Raising a lower bound with cutting planes, one fixed square at a time: one C=C bond and one C–H σ bond of vinyl chloride

Vinyl chloride (C₂H₃Cl, SMILES C=CCl, with its heavy atoms numbered from the left). Bond lengths in Å: C1–C2 1.32; C1–H4 1.08. We keep 6 electrons in 6 atom-centred combinations of RHF/cc-pVDZ orbitals, and freeze the other 26. They are 1 = sp(C1→C2), 2 = sp(C2→C1), 3 = sp(C1→H4), 4 = s(H4), 5 = p(C1), 6 = p(C2).

Let a_p and b_p remove an up and a down electron from orbital p, and E_pq = a_p†a_q + b_p†b_q. Then H = Σ h_pq E_pq + ½ Σ (pq|rs) (E_pq E_rs − δ_qr E_ps) is defined by these rounded integrals, with h_pq = h_qp and (pq|rs) = (qp|rs) = (rs|pq). Any others are set to zero. That can drop small repulsion integrals. With that and the rounding, this H is only a model of the active space. Energies are in millihartree.
h11 = −2943, h22 = −2698, h33 = −2879, h44 = −2112, h55 = −2632, h66 = −2284, h12 = −673, h13 = −130, h14 = −86, h23 = −17, h24 = −52, h34 = −403, h56 = −126
(11|11) = 834, (11|22) = 560, (11|33) = 652, (11|44) = 374, (11|55) = 614, (11|66) = 412, (22|22) = 853, (22|33) = 409, (22|44) = 272, (22|55) = 412, (22|66) = 630, (33|33) = 815, (33|44) = 506, (33|55) = 603, (33|66) = 321, (44|44) = 802, (44|55) = 375, (44|66) = 234, (55|55) = 595, (55|66) = 336, (66|66) = 614
(12|12) = 17, (13|13) = 62, (14|14) = 8, (15|15) = 75, (16|16) = 4, (23|23) = 10, (25|25) = 4, (26|26) = 82, (34|34) = 16, (35|35) = 64, (36|36) = 2, (45|45) = 5, (56|56) = 7
(11|12) = 26, (11|13) = 11, (11|14) = 31, (11|24) = −6, (11|34) = −26, (11|56) = −3, (22|12) = 28, (22|13) = 9, (22|14) = 20, (22|23) = −41, (22|24) = −8, (22|34) = −10, (22|56) = −4, (33|12) = −8, (33|13) = 26, (33|14) = 9, (33|23) = 30, (33|24) = −4, (33|34) = 3, (33|56) = −16, (44|12) = −4, (44|13) = 22, (44|14) = −24, (44|23) = 19, (44|24) = −4, (44|34) = 26, (44|56) = −5, (55|12) = 4, (55|13) = 9, (55|14) = 16, (55|23) = 12, (55|24) = −4, (55|34) = −12, (55|56) = −8, (66|12) = 5, (66|13) = 9, (66|14) = 13, (66|23) = −28, (66|24) = −5, (66|34) = −5, (66|56) = −11
(12|13) = 4, (12|14) = 2, (12|23) = −5, (12|56) = 7, (13|14) = −8, (13|23) = −3, (13|34) = 7, (13|56) = 2, (14|23) = −2, (14|34) = −4, (15|16) = 8, (15|25) = 6, (15|26) = 25, (15|35) = 35, (15|36) = −4, (15|45) = 4, (16|25) = 3, (16|26) = 7, (16|35) = 3, (23|56) = −2, (25|26) = 8, (25|35) = 5, (26|35) = 8, (26|36) = −8, (26|45) = 2, (35|36) = −6, (35|45) = 3

E₀ is the lowest energy of this finite-basis H for 6 electrons with total spin 0. ⟨H⟩ is linear in the moments γ_pq = ⟨E_pq⟩ and Γ(pq|rs) = ⟨E_pq E_rs⟩ − δ_qr γ_ps, the spin-free one- and two-electron reduced density matrices (RDMs). As H is real, we can take the state to be real, with γ_pq = γ_qp and Γ(pq|rs) = Γ(rs|pq) = Γ(qp|sr). Minimizing ⟨H⟩ over all values of the moments that meet a chosen set of necessary conditions is a semidefinite program, and gives a lower bound (the variational 2-RDM method, or bootstrap).

Our operators are the excitations E_pq, the triplet excitations M_pq = √6 b_p†a_q, the singlet pairs S_pq = b_q a_p + b_p a_q, the triplet pairs T_pq = √6 a_q a_p, the hole pairs S† and T†, and c_p = √2 a_p and c†. The square roots only clear fractions. Averaging a state over all directions of its spin leaves γ and Γ unchanged, so we always do so, for trial states too. Then γ and Γ determine the averages of our operators' products. Normal ordering gives
⟨M_pq†M_rs⟩ = 3δ_pr γ_qs − Γ(qp|rs) − 2Γ(qs|rp)
⟨S_pq†S_rs⟩ = Γ(pr|qs) + Γ(ps|qr)
⟨T_pq†T_rs⟩ = Γ(pr|qs) − Γ(ps|qr)
For holes, add 2δ_pq w_rs + 2δ_rs w_pq − δ_ps w_rq − δ_rq w_ps to each Γ(pq|rs), where w = δ − γ.

The N-representability conditions that we impose are:
- Sum rules, two for the number of electrons and one for the total spin: Σ γ_pp = 6, Σ_r Γ(pq|rr) = 5γ_pq and Σ_r Γ(pr|rq) = −γ_pq.
- Box bounds: 0 ≤ γ_pp ≤ 2, 0 ≤ Γ(pp|qq) ≤ 4, and any other γ is within ±1 and Γ within ±2.
- ⟨A†A⟩ ≥ 0 for each single operator A above.
- The square O†O has ⟨O†O⟩ ≥ 0 for every real combination O of the operators in a chosen basis, so that their moment matrix ⟨A†B⟩ is positive semidefinite. It has a block for each type of operator, and the constant 1 counts as type E. Complete blocks give the P (S, T), Q (S†, T†) and G (E, M) conditions.

This H is small enough to diagonalize, so we do that first. To make a trial state, we take the main kets of the exact lowest state, and optimize and round their amplitudes. This trial state, which we don't normalize, gives an upper bound. In its kets, pq creates the singlet pair a_p†b_q† + a_q†b_p†, and pp creates a_p†b_p†.
ψ = 50|12 34 56⟩ + 46|12 33 56⟩ + 44|22 34 56⟩ + 43|22 33 56⟩ + 42|11 34 56⟩ + 37|11 33 56⟩ + 35|11 33 66⟩ + 35|11 34 66⟩ + 35|12 44 56⟩ + 35|22 34 55⟩ + 34|12 33 66⟩ + 33|12 34 66⟩ + 33|22 33 55⟩ + 31|11 44 56⟩ + 31|12 34 55⟩ + 29|12 33 55⟩ + 29|22 44 56⟩ + 27|22 33 66⟩ + 26|22 44 55⟩ + 25|11 44 66⟩ + 25|22 34 66⟩ + 24|12 44 55⟩ + 23|11 34 55⟩ + 22|12 44 66⟩ + 20|11 33 55⟩ + 19|11 44 55⟩ + 16|22 44 66⟩ + 4|15 26 34⟩ + 3|12 35 46⟩ + 3|15 26 33⟩ + 3|15 26 44⟩ + 2|11 23 66⟩ + 2|11 35 46⟩ − 2|13 22 66⟩ − 2|13 44 56⟩ + 2|22 35 46⟩ − 2|23 44 56⟩ − |11 22 34⟩ − |12 55 66⟩ − |13 22 56⟩ + |13 24 56⟩ − |13 44 55⟩ − |14 22 66⟩ + |14 33 56⟩ − |23 44 55⟩
Its energy is U ≈ −11122.480, and its correlation energy, counted from the determinant of its most occupied natural orbitals, is 63. The orbitals hold 0.98, 1.02, 1.12, 0.88, 0.98 and 1.02 electrons. By the gap we mean U minus the lower bound, and by a gain or loss a rise or fall of the lower bound. We also solve with complete blocks beforehand, and use that bound and E₀ to judge our progress and decide when to stop.

We start with these operators in the basis:
Complete blocks: E, S
The bound is then −11143.61.

Instead of enlarging the basis, we now add cutting planes: single conditions ⟨O†O⟩ ≥ 0, in which O has up to 4 terms with fixed coefficients. The most violated cut on a few operators is the lowest eigenvector of their moment matrix at the minimizer. We also try 1 − θ times that matrix plus θ times the trial state's, which favours an O that nearly annihilates ψ. The eigenvectors are scaled and rounded to integers.

If the square averages to −v at the minimizer and to s in ψ, then moving the minimizer a fraction v/(v + s) of the way to ψ satisfies the cut. So its gain has the ceiling gap × v/(v + s). At each step we search all the operators, in the basis or not, for small sets that give a violated cut, and shortlist up to ten by cheap estimates that use ψ. We make their cuts for θ = 0, 0.5, 0.8 and 0.95, and discard any that the minimizer satisfies. We try the rest by solving again, and keep the best. Those that we show or work through are picked afterwards: the winner, and a random sample that favours cuts from the same set. Choices are made before rounding, and ties or very near ties are broken arbitrarily. Gains, losses and computed bounds follow from the rounded gaps, so a very small gain or loss shows as zero. Moments, matrix entries, weights and other diagnostics are each rounded from unrounded values, so they can disagree in the last digits, or show as zero when small. Numbers are computed in floating point unless they are called proved. Proved bounds are rounded outwards, and the windows between them come from the printed numbers, as do percentages. By the minimizer we mean the optimal moments, taken near their analytic centre if they aren't unique.

The dual solution is a certificate: it writes ⟨H⟩ as the bound plus nonnegative terms, such as weighted squares. A term's slack is its value in ψ, so the slacks add up to the gap and show where the bound, or ψ, falls short. In a tight certificate, an operator's square can therefore have a large weight only if the operator nearly annihilates ψ. A certificate's split into squares isn't unique, so squares that we quote in different places can come from different splits.

Step 1. The gap is 21.13. We try 23 cuts, and show 7.
Terms with most slack, taking at most one from each block: the square of S12 − 0.65 S11 + 0.64 S34 − 0.61 S22 + … with weight 62 has 2.8; the square of E44 + 0.68 E33 + 0.63 E55 − 2.38 + … with weight 252 has 2.5.
The minimizer has Γ(33|44) = 0.613 (0.579 in ψ) and Γ(34|43) = 0.61 (0.58 in ψ; coefficient 16 in ⟨H⟩, counting every term with this moment). For A = M34, B = M33 and C = M56,
⟨A†A⟩ = 3γ44 − 2Γ(33|44) − Γ(34|43) = 0.8024
⟨A†B⟩ = 3γ34 − 3Γ(33|34) = 1.2384, ⟨B†B⟩ = 3γ33 − 3Γ(33|33) = 1.824
⟨A†C⟩ = −Γ(34|65) − 2Γ(35|64) = −0.138, ⟨B†C⟩ = −Γ(33|56) − 2Γ(35|63) = −0.01, ⟨C†C⟩ = 3γ66 − 2Γ(55|66) − Γ(56|65) = 1.04
In ψ, these entries are 0.9076; 1.2494, 1.7362; −0.042, 0.00, 1.06.
θ | O | ⟨O†O⟩ | in ψ | ceiling | gain
0 | 6A − 4B + C | −1.9 | 1.0 | 13.8 | 1.42
0.5 | 10A − 7B + C | −5.3 | 1.1 | 17.5 | 2.22
0.8 | 14A − 10B + C | −10 | 1.6 | 18.2 | 2.11
0.95 | 17A − 12B + C | −14 | 2.2 | 18.3 | 2.13
0.95 | 9 M33 − 7 M34 + 4 M43 | −4.0 | 0.65 | 18.2 | 1.28
0.95 | 11 M34 − 8 M33 + 2 M56 + M66 | −7.3 | 1.0 | 18.6 | 2.25
0.8 | 7 M34 − 5 M33 − 2 M65 + M66 | −3.5 | 0.58 | 18.1 | 2.46
We keep the square of 7 M34 − 5 M33 − 2 M65 + M66. The operator M66 − M65 takes an electron from the antibonding combination of p(C2) and p(C1), φ6 − φ5 (where φ_p is orbital p), which holds only 0.07 electrons. So its square averages to only 0.23 in ψ, against 2.0 for M66 alone.

Step 2. The gap is 18.67. We try 18 cuts, and show 9.
Slack in each block or other part of the certificate, leaving out any that rounds to zero: single operators 0.5, E 10.1, cuts 0.8, S 7.3.
The minimizer has Γ(34|44) = 0.400 (0.417 in ψ; coefficient 52 in ⟨H⟩) and Γ(13|42) = −0.457 (−0.489 in ψ; coefficient 0 in ⟨H⟩). For A = M43, B = M44, C = M21 and D = M11,
⟨A†A⟩ = 3γ33 − 2Γ(33|44) − Γ(34|43) = 1.581
⟨A†B⟩ = 3γ34 − 3Γ(34|44) = 1.7036, ⟨B†B⟩ = 3γ44 − 3Γ(44|44) = 1.7907
⟨A†C⟩ = −Γ(12|43) − 2Γ(13|42) = −0.0714, ⟨B†C⟩ = −Γ(12|44) − 2Γ(14|42) = −0.004, ⟨C†C⟩ = 3γ11 − 2Γ(11|22) − Γ(12|21) = 1.20
⟨A†D⟩ = −Γ(11|34) − 2Γ(13|41) = −0.007, ⟨B†D⟩ = −Γ(11|44) − 2Γ(14|41) = −0.061, ⟨C†D⟩ = −3Γ(11|12) = −1.433, ⟨D†D⟩ = 3γ11 − 3Γ(11|11) = 1.736
In ψ, these entries are 1.6257; 1.6744, 1.7344; −0.010, 0.000, 1.308; −0.0015, −0.016, −1.446, 1.63.
θ | O | ⟨O†O⟩ | in ψ | ceiling | gain
0 | 9A − 8B + 4C + 3D | −4.6 | 2.4 | 12.3 | 0.85
0.5 | 13A − 12B + 4C + 3D | −9.2 | 3.0 | 14.1 | 1.10
0.8 | 23A − 22B + 2D + 2C | −22 | 5.5 | 14.9 | 0.75
0.95 | 20A − 19B − D − C | −15 | 3.8 | 14.9 | 0.59
0 | 11 M43 − 10 M44 | −4.4 | 1.8 | 13.2 | 0.54
0.95 | 11 S33† + 8 S34† + 3 S66† + 2 S56† | −2.6 | 0.35 | 16.5 | 0.06
0.95 | 6 T34 + T12 − T14 + T23 | −0.37 | 0.11 | 14.4 | 0.61
0 | T12 + T34 | −0.022 | 0.0084 | 13.5 | 0.47
0.5 | T12† + T34† | −0.022 | 0.0084 | 13.5 | 0.56
We keep the square of 13 M43 − 12 M44 + 4 M21 + 3 M11. The operator M11 + M21 puts an electron into the bonding combination of sp(C1→C2) and sp(C2→C1), φ1 + φ2, which already holds 1.99 electrons. So its square averages to only 0.047 in ψ, against 1.6 for M11 alone.

Step 3. The gap is 17.57. We try 19 cuts, and show 6.
The minimizer has Γ(14|23) = 0.027 (0.000 in ψ; coefficient −4 in ⟨H⟩) and Γ(12|21) = 0.58 (0.54 in ψ; coefficient 17 in ⟨H⟩). For A = T12† and B = T34†,
⟨A†A⟩ = 6 − 3γ11 − 3γ22 + Γ(11|22) − Γ(12|21) = 0
⟨A†B⟩ = Γ(13|24) − Γ(14|23) = −0.0105, ⟨B†B⟩ = 6 − 3γ33 − 3γ44 + Γ(33|44) − Γ(34|43) = 0
In ψ, these entries are 0.0054; 0, 0.003.
θ | O | ⟨O†O⟩ | in ψ | ceiling | gain
0 | A + B | −0.021 | 0.0084 | 12.6 | 0.51
0.95 | 12 M21 + 11 M65 − 10 M22 − 7 M66 | −9.5 | 2.6 | 13.8 | 0.46
0.5 | 9 M34 + 6 M44 + 6 M56 − 4 M55 | −5.2 | 1.6 | 13.4 | 0.24
0.95 | 2 T34 + T12 + T56 | −0.080 | 0.022 | 13.8 | 0.36
0.5 | 20 T12† + 17 T34† + T14† | −8.4 | 3.8 | 12.1 | 0.63
0.5 | T12† + T34† + T56† | −0.046 | 0.012 | 13.9 | 0.43
We keep the square of 20 T12† + 17 T34† + T14†.

Step 4. The gap is 16.94. We try 29 cuts, and show 7.
The minimizer has Γ(15|15) = −0.030 (−0.002 in ψ; coefficient 75 in ⟨H⟩) and Γ(15|25) = −0.015 (0.002 in ψ; coefficient 12 in ⟨H⟩). For A = S11†, B = S55†, C = S12† and D = S56†,
⟨A†A⟩ = 4 − 4γ11 + 2Γ(11|11) = 0.888
⟨A†B⟩ = 2Γ(15|15) = −0.060, ⟨B†B⟩ = 4 − 4γ55 + 2Γ(55|55) = 0.699
⟨A†C⟩ = −2γ12 + 2Γ(11|12) = −1.006, ⟨B†C⟩ = 2Γ(15|25) = −0.031, ⟨C†C⟩ = 2 − γ11 − γ22 + Γ(11|22) + Γ(12|21) = 1.152
⟨A†D⟩ = 2Γ(15|16) = 0.003, ⟨B†D⟩ = −2γ56 + 2Γ(55|56) = −0.961, ⟨C†D⟩ = Γ(15|26) + Γ(16|25) = 0.067, ⟨D†D⟩ = 2 − γ55 − γ66 + Γ(55|66) + Γ(56|65) = 1.343
In ψ, these entries are 0.955; −0.0035, 0.7036; −1.0104, 0.003, 1.084; −0.0043, −0.9564, 0.0046, 1.327.
θ | O | ⟨O†O⟩ | in ψ | ceiling | gain
0 | 6A + 6B + 5C + 4D | −2.4 | 1.4 | 10.7 | 0.33
0.5 | 7A + 7B + 6C + 5D | −3.2 | 1.5 | 11.5 | 0.31
0.8 | 11A + 10C + 10B + 7D | −7.1 | 3.0 | 11.9 | 0.28
0.95 | 13A + 12C + 7B + 5D | −5.1 | 2.8 | 10.9 | 0.18
0.5 | 12 M43 + 11 M33 + 7 M65 − 4 M66 | −8.7 | 3.0 | 12.6 | 0.21
0.8 | 26 T34 + T13 | −3.3 | 2.2 | 10.2 | 0.17
0.5 | 18 T34 + 10 T56 + T23 | −4.5 | 1.9 | 11.9 | 0.20
We keep the square of 6 S11† + 6 S55† + 5 S12† + 4 S56†. The operator S56† + S55† puts an electron into the bonding combination of p(C2) and p(C1), φ6 + φ5, which already holds 1.93 electrons. So its square averages to only 0.12 in ψ, against 1.3 for S56† alone.

Step 5. The gap is 16.61. We try 22 cuts, and show 6.
The minimizer has γ44 = 0.871 (0.880 in ψ) and Γ(45|64) = −0.395 (−0.409 in ψ; coefficient 0 in ⟨H⟩). For A = M34, B = M44, C = M56 and D = M65,
⟨A†A⟩ = 3γ44 − 2Γ(33|44) − Γ(34|43) = 0.8302
⟨A†B⟩ = −3Γ(34|44) = −1.21616, ⟨B†B⟩ = 3γ44 − 3Γ(44|44) = 1.7751
⟨A†C⟩ = −Γ(34|65) − 2Γ(35|64) = −0.0987, ⟨B†C⟩ = −Γ(44|56) − 2Γ(45|64) = −0.016, ⟨C†C⟩ = 3γ66 − 2Γ(55|66) − Γ(56|65) = 1.06
⟨A†D⟩ = −Γ(34|56) − 2Γ(36|54) = 0.064, ⟨B†D⟩ = −Γ(44|56) − 2Γ(45|64) = −0.016, ⟨C†D⟩ = −3Γ(56|56) = −0.967, ⟨D†D⟩ = 3γ55 − 2Γ(55|66) − Γ(56|65) = 0.93
In ψ, these entries are 0.9076; −1.2495, 1.7344; −0.0418, −0.001, 1.061; 0.0367, −0.001, −0.964, 0.951.
θ | O | ⟨O†O⟩ | in ψ | ceiling | gain
0 | 10A + 7B + 5C + 5D | −4.6 | 2.3 | 11.1 | 0.22
0.5 | 16A + 11B + 6C + 5D | −10 | 4.1 | 11.8 | 0.27
0.8 | 17A + 12B + 4C + 3D | −8.1 | 2.5 | 12.7 | 0.29
0.95 | 18A + 13B + 2C + D | −4.9 | 2.0 | 11.8 | 0.20
0.95 | 21 M34 + 15 M44 + 5 M56 + 3 M66 | −12 | 2.7 | 13.6 | 0.28
0.5 | 3 S15† + 3 S25† + 3 S26† + 2 S16† | −0.48 | 0.038 | 15.4 | 0.25
We keep the square of 17 M34 + 12 M44 + 4 M56 + 3 M65. The operator M44 + 1.1 M34 puts an electron into the bonding combination of s(H4) and sp(C1→H4), φ4 + 1.1φ3, which already holds 1.98 electrons. So its square averages to only 0.084 in ψ, against 1.7 for M44 alone.

Step 6. The gap is 16.32. We try 18 cuts, and show 6.
The minimizer has Γ(15|62) = −0.455 (−0.473 in ψ; coefficient 50 in ⟨H⟩) and Γ(11|22) = 0.575 (0.544 in ψ). For A = M12, B = M11, C = M56 and D = M66,
⟨A†A⟩ = 3γ22 − 2Γ(11|22) − Γ(12|21) = 1.332
⟨A†B⟩ = 3γ12 − 3Γ(11|12) = 1.508, ⟨B†B⟩ = 3γ11 − 3Γ(11|11) = 1.718
⟨A†C⟩ = −Γ(12|65) − 2Γ(15|62) = −0.119, ⟨B†C⟩ = −Γ(11|56) − 2Γ(15|61) = 0.010, ⟨C†C⟩ = 3γ66 − 2Γ(55|66) − Γ(56|65) = 1.066
⟨A†D⟩ = −Γ(12|66) − 2Γ(16|62) = −0.002, ⟨B†D⟩ = −Γ(11|66) − 2Γ(16|61) = −0.134, ⟨C†D⟩ = −3Γ(56|66) = −1.446, ⟨D†D⟩ = 3γ66 − 3Γ(66|66) = 2.004
In ψ, these entries are 1.4357; 1.5156, 1.6324; −0.0682, 0.0019, 1.061; −0.002, −0.0937, −1.4346, 1.999.
θ | O | ⟨O†O⟩ | in ψ | ceiling | gain
0 | 6A − 5B + 5C + 3D | −2.0 | 1.6 | 9.1 | 0.34
0.5 | 7A − 6B + 6C + 4D | −2.9 | 1.6 | 10.5 | 0.40
0.8 | 8A − 7B + 6C + 4D | −3.3 | 1.9 | 10.4 | 0.41
0.8 | 6 S15† + 6 S26† + 5 S16† + 5 S25† | −1.9 | 0.11 | 15.4 | 0.26
0 | 15 T34 + T23 | −1.2 | 1.4 | 7.5 | 0.16
0 | 13 T12† + 12 T56† + T14† | −2.7 | 2.3 | 8.8 | 0.20
We keep the square of 8 M12 − 7 M11 + 6 M56 + 4 M66. The operator M66 + M56 puts an electron into the bonding combination of p(C2) and p(C1), φ6 + φ5, which already holds 1.93 electrons. So its square averages to only 0.19 in ψ, against 2.0 for M66 alone.

Step 7. The gap is 15.91. We try 19 cuts, and show 6.
The minimizer has Γ(11|22) = 0.569 (0.544 in ψ) and Γ(12|22) = 0.497 (0.505 in ψ; coefficient 56 in ⟨H⟩). For A = M21, B = M22, C = M65 and D = M55,
⟨A†A⟩ = 3γ11 − 2Γ(11|22) − Γ(12|21) = 1.245
⟨A†B⟩ = 3γ12 − 3Γ(12|22) = 1.452, ⟨B†B⟩ = 3γ22 − 3Γ(22|22) = 1.702
⟨A†C⟩ = −Γ(12|65) − 2Γ(15|62) = −0.108, ⟨B†C⟩ = −Γ(22|56) − 2Γ(25|62) = 0.015, ⟨C†C⟩ = 3γ55 − 2Γ(55|66) − Γ(56|65) = 0.931
⟨A†D⟩ = −Γ(12|55) − 2Γ(15|52) = 0.001, ⟨B†D⟩ = −Γ(22|55) − 2Γ(25|52) = −0.116, ⟨C†D⟩ = −3Γ(55|56) = −1.338, ⟨D†D⟩ = 3γ55 − 3Γ(55|55) = 1.99
In ψ, these entries are 1.3075; 1.4467, 1.632; −0.0682, −0.0019, 0.9513; 0.002, −0.0937, −1.361, 2.00.
θ | O | ⟨O†O⟩ | in ψ | ceiling | gain
0 | 6A − 5B + 5C + 3D | −2.4 | 0.91 | 11.5 | 0.47
0.95 | 14A − 12B + 11C + 7D | −12 | 4.3 | 11.7 | 0.47
0 | T12 + T34 + T56 | −0.034 | 0.012 | 11.8 | 0.23
0 | 14 T34 + T23 | −1.1 | 1.4 | 7.0 | 0.13
0.8 | 22 T12† + 17 T56† + T14† | −6.3 | 3.9 | 9.8 | 0.21
0 | 2 T34† + 2 T56† + T12† | −0.10 | 0.035 | 11.8 | 0.15
We keep the square of 6 M21 − 5 M22 + 5 M65 + 3 M55. To see why M65 and M55 go together, note that M65|12 34 55⟩ = −M55|12 34 56⟩. These kets have amplitudes 31 and 50 in ψ, so they cancel in M65 + 0.62 M55. Its square averages to 0.032 in ψ, against 1.0 for M65 alone.

Step 8. The gap is 15.44. We try 19 cuts, and show 8.
The minimizer has Γ(12|12) = 0.415 (0.444 in ψ; coefficient 17 in ⟨H⟩) and Γ(11|22) = 0.563 (0.544 in ψ). For A = M22, B = M21, C = M12 and D = M65,
⟨A†A⟩ = 3γ22 − 3Γ(22|22) = 1.681
⟨A†B⟩ = 3γ12 − 3Γ(12|22) = 1.4487, ⟨B†B⟩ = 3γ11 − 2Γ(11|22) − Γ(12|21) = 1.261
⟨A†C⟩ = −3Γ(12|22) = −1.497, ⟨B†C⟩ = −3Γ(12|12) = −1.246, ⟨C†C⟩ = 3γ22 − 2Γ(11|22) − Γ(12|21) = 1.368
⟨A†D⟩ = −Γ(22|56) − 2Γ(25|62) = 0.002, ⟨B†D⟩ = −Γ(12|65) − 2Γ(15|62) = −0.09, ⟨C†D⟩ = −Γ(12|56) − 2Γ(16|52) = 0.07, ⟨D†D⟩ = 3γ55 − 2Γ(55|66) − Γ(56|65) = 0.96
In ψ, these entries are 1.632; 1.4467, 1.3075; −1.5152, −1.3314, 1.4357; −0.002, −0.068, 0.047, 0.95.
θ | O | ⟨O†O⟩ | in ψ | ceiling | gain
0 | 12A − 8B + 6C − D | −3.5 | 1.6 | 10.6 | 0.62
0.5 | 14A − 9B + 7C − D | −4.5 | 1.5 | 11.6 | 0.67
0.8 | 16A − 10B + 8C − D | −5.5 | 1.5 | 12.1 | 0.63
0.95 | 18A − 11B + 9C − D | −6.3 | 1.7 | 12.2 | 0.56
0.8 | 8 M22 − 5 M21 + 4 M12 | −0.86 | 0.65 | 8.8 | 0.21
0.5 | 15 S12† + 9 S22† + 8 S11† + S55† | −4.2 | 1.0 | 12.5 | 0.21
0 | 3 S33† + 3 S55† + 2 S34† + 2 S56† | −0.69 | 0.20 | 12.0 | 0.13
0.8 | 25 T34 + 9 T56 + T23 | −6.6 | 2.3 | 11.4 | 0.11
We keep the square of 14 M22 − 9 M21 + 7 M12 − M65. Note that M12|22 34 56⟩ = −M22|12 34 56⟩. These kets have amplitudes 44 and 50 in ψ, so they cancel in M12 + 0.88 M22. Its square averages to 0.033 in ψ, against 1.4 for M12 alone.

Step 9. The gap is 14.77. We try 21 cuts, and show 5.
The minimizer has Γ(16|25) = 0.04 (0.00 in ψ; coefficient 6 in ⟨H⟩) and Γ(36|45) = 0.034 (0.003 in ψ; coefficient 0 in ⟨H⟩). For A = T12, B = T34 and C = T56,
⟨A†A⟩ = Γ(11|22) − Γ(12|21) = 0.000
⟨A†B⟩ = Γ(13|24) − Γ(14|23) = −0.0047, ⟨B†B⟩ = Γ(33|44) − Γ(34|43) = 0.001
⟨A†C⟩ = Γ(15|26) − Γ(16|25) = −0.0078, ⟨B†C⟩ = Γ(35|46) − Γ(36|45) = −0.0088, ⟨C†C⟩ = Γ(55|66) − Γ(56|65) = 0.0093
In ψ, these entries are 0.005; 0, 0.0036; −0.001, −0.0004, 0.006.
θ | O | ⟨O†O⟩ | in ψ | ceiling | gain
0 | A + B + C | −0.032 | 0.012 | 10.7 | 0.19
0.95 | 2B + A + C | −0.056 | 0.022 | 10.6 | 0.12
0 | 11 M62 − 8 M61 + 4 M51 − M25 | −1.5 | 3.2 | 4.7 | 0.10
0.8 | 10 S33† + 7 S34† + 6 S55† + 4 S56† | −4.0 | 0.84 | 12.2 | 0.09
0.95 | 2 T34† + T56† | −0.023 | 0.016 | 8.7 | 0.02
We keep the square of T12 + T34 + T56.

Step 10. The gap is 14.58. We try 17 cuts, and show 7.
The minimizer has Γ(34|44) = 0.405 (0.417 in ψ; coefficient 52 in ⟨H⟩) and γ44 = 0.870 (0.880 in ψ). For A = M43, B = M44 and C = M65,
⟨A†A⟩ = 3γ33 − 2Γ(33|44) − Γ(34|43) = 1.6273
⟨A†B⟩ = 3γ34 − 3Γ(34|44) = 1.6930, ⟨B†B⟩ = 3γ44 − 3Γ(44|44) = 1.7609
⟨A†C⟩ = −Γ(34|65) − 2Γ(35|64) = −0.0845, ⟨B†C⟩ = −Γ(44|56) − 2Γ(45|64) = 0.000, ⟨C†C⟩ = 3γ55 − 2Γ(55|66) − Γ(56|65) = 0.95
In ψ, these entries are 1.62574; 1.67437, 1.7344; −0.042, −0.001, 0.95.
θ | O | ⟨O†O⟩ | in ψ | ceiling | gain
0 | 20A − 19B + 2C | −3.0 | 4.4 | 5.9 | 0.07
0.5 | 24A − 23B + 2C | −4.5 | 5.3 | 6.7 | 0.08
0.8 | 21A − 20B + C | −2.7 | 3.5 | 6.3 | 0.05
0.8 | 25 M43 − 24 M44 − 5 M12 − 4 M22 | −8.3 | 7.4 | 7.7 | 0.09
0 | 3 S33† + 3 S66† + 2 S34† + 2 S56† | −1.1 | 0.15 | 12.8 | 0.32
0.8 | 23 T12 − 3 T14 + 2 T23 | −1.9 | 2.6 | 6.2 | 0.06
0 | 18 T12 + 13 T34 − 7 T14 + 6 T23 | −3.6 | 3.0 | 8.0 | 0.11
We keep the square of 3 S33† + 3 S66† + 2 S34† + 2 S56†. Note that S66†|12 34 55⟩ = −S56†|12 34 56⟩. These kets have amplitudes 31 and 50 in ψ, so they cancel in S66† + 0.62 S56†. Its square averages to 0.016 in ψ, against 0.63 for S66† alone.

Step 11. The gap is 14.26. We try 18 cuts, and show 8.
Terms with most slack: the square of E53 + 0.86 E35 + 0.71 E45 + 0.57 E15 + … with weight 38 has 2.0; the square of S12 + 0.98 S34 − 0.82 S44 − 0.78 S11 + … with weight 28 has 1.3.
The minimizer has Γ(35|35) = −0.030 (−0.002 in ψ; coefficient 64 in ⟨H⟩) and Γ(35|45) = −0.029 (−0.002 in ψ; coefficient 6 in ⟨H⟩). For A = S33†, B = S55†, C = S34† and D = S56†,
⟨A†A⟩ = 4 − 4γ33 + 2Γ(33|33) = 0.5668
⟨A†B⟩ = 2Γ(35|35) = −0.059, ⟨B†B⟩ = 4 − 4γ55 + 2Γ(55|55) = 0.728
⟨A†C⟩ = −2γ34 + 2Γ(33|34) = −0.8092, ⟨B†C⟩ = 2Γ(35|45) = −0.0575, ⟨C†C⟩ = 2 − γ33 − γ44 + Γ(33|44) + Γ(34|43) = 1.174
⟨A†D⟩ = 2Γ(35|36) = 0.0385, ⟨B†D⟩ = −2γ56 + 2Γ(55|56) = −0.9635, ⟨C†D⟩ = Γ(35|46) + Γ(36|45) = 0.049, ⟨D†D⟩ = 2 − γ55 − γ66 + Γ(55|66) + Γ(56|65) = 1.316
In ψ, these entries are 0.6030; −0.0034, 0.7036; −0.8329, −0.0033, 1.1543; 0.0044, −0.9564, 0.0046, 1.3274.
θ | O | ⟨O†O⟩ | in ψ | ceiling | gain
0 | 7A + 6B + 5C + 4D | −2.8 | 0.71 | 11.4 | 0.17
0.5 | 10A + 7C + 7B + 5D | −4.6 | 0.93 | 11.9 | 0.16
0.8 | 11A + 8C + 6B + 4D | −4.5 | 0.82 | 12.1 | 0.15
0.95 | 14A + 10C + 3B + 2D | −2.1 | 0.52 | 11.4 | 0.04
0.5 | 15 M62 − 13 M61 + 4 M52 − M25 | −2.6 | 3.1 | 6.5 | 0.11
0.5 | 13 M43 + 12 M33 + 8 M65 + 5 M55 | −8.7 | 2.6 | 11.0 | 0.16
0.8 | 24 T12 − 3 T14 + 2 T23 | −1.7 | 2.8 | 5.4 | 0.03
0.8 | 5 T34 + 2 T12 − T14 + T23 | −0.10 | 0.10 | 7.1 | 0.02
We keep the square of 7 S33† + 6 S55† + 5 S34† + 4 S56†. Note that S55†|12 34 66⟩ = −S56†|12 34 56⟩. These kets have amplitudes 33 and 50 in ψ, so they cancel in S55† + 0.66 S56†. Its square averages to 0.019 in ψ, against 0.70 for S55† alone.

Steps 12 to 16, showing only what we keep:
step | gap | θ | O | ⟨O†O⟩ | in ψ | ceiling | gain
12 | 14.09 | 0 | 6 S66† + 5 S22† + 4 S12† + 4 S56† | −2.1 | 0.82 | 10.1 | 0.27
13 | 13.82 | 0 | 5 S15† + 5 S26† + 4 S16† + 4 S25† | −1.0 | 0.24 | 11.1 | 0.17
14 | 13.65 | 0.5 | 11 S16† + 11 S26† − 2 S25† + S35† | −1.1 | 1.0 | 7.2 | 0.09
15 | 13.56 | 0.5 | 13 M34 + 9 M44 + 6 M56 − 4 M55 | −2.4 | 1.9 | 7.6 | 0.09
16 | 13.47 | 0 | 12 M34 + 8 M12 + 8 M44 − 7 M11 | −2.7 | 4.0 | 5.4 | 0.09

With 16 cuts, the bound is −11135.86 and the gap is 13.38. We stop here to keep the program small. These are the cuts' weights in the final certificate, and what each is now worth:
step | gain when added | weight now | loss if removed now
1 | 2.46 | 0.77 | 0.95
2 | 1.10 | 0.22 | 1.46
3 | 0.63 | 0.029 | 0.06
4 | 0.33 | 0.20 | 0.21
5 | 0.29 | 0 | 0.00
6 | 0.41 | 0.10 | 0.08
7 | 0.47 | 0.005 | 0.00
8 | 0.67 | 0.41 | 1.11
9 | 0.19 | 31 | 0.86
10 | 0.32 | 0.17 | 0.02
11 | 0.17 | 0.21 | 0.25
12 | 0.27 | 0.39 | 0.59
13 | 0.17 | 0.33 | 0.15
14 | 0.09 | 0.20 | 0.12
15 | 0.09 | 0.078 | 0.10
16 | 0.09 | 0.072 | 0.09
Putting the cuts' terms into the basis instead (31 more operators), so that the solver can choose the coefficients, leaves a gap of 8.42.

For comparison, we can always take the most violated cut that we find, with θ = 0. To offset the factors √6, we divide the violations in blocks M, T and T† by 3 before comparing them. That gives these cuts and gaps: 3 S33† + 3 S55† + 2 S34† + 2 S56† → 20.66; 5 M34 − 3 M33 + 3 M56 + 2 M66 → 19.01; 6 S66† + 5 S11† + 4 S12† + 4 S56† → 18.78; 6 S11† + 6 S55† + 5 S12† + 4 S56† → 18.68; 6 S33† + 4 S34† − 4 S66† − 3 S56† → 18.59; 9 S44† + 8 S34† + 7 S66† + 4 S56† → 18.52; 5 S15† + 5 S26† + 4 S16† + 4 S25† → 18.32; 12 S56† + 10 S66† + 7 S55† + S22† → 18.28; 10 S12† + 6 S11† + 6 S22† + S66† → 18.11; 8 S34† + 5 S33† + 5 S44† + S55† → 17.71. After as many cuts, the search above had 14.26.

Completing every block, which gives all of P, Q and G, would leave a gap of 7.12. Adding the T1 and T2 conditions as well, ⟨O†O + OO†⟩ ≥ 0 for every cubic O, would leave 2.753.

The sum-of-squares certificate for the conditions that we chose, rounded to rational numbers and verified in exact arithmetic, proves E₀ ≥ −11135.86.

With the trial state, we have proved −11135.86 ≤ E₀ ≤ −11122.47, a window of 13.39, or 21% of ψ's correlation energy. Our earlier diagonalization gave E₀ ≈ −11125.15, so the lower bound is off by 10.71 and the upper by 2.68.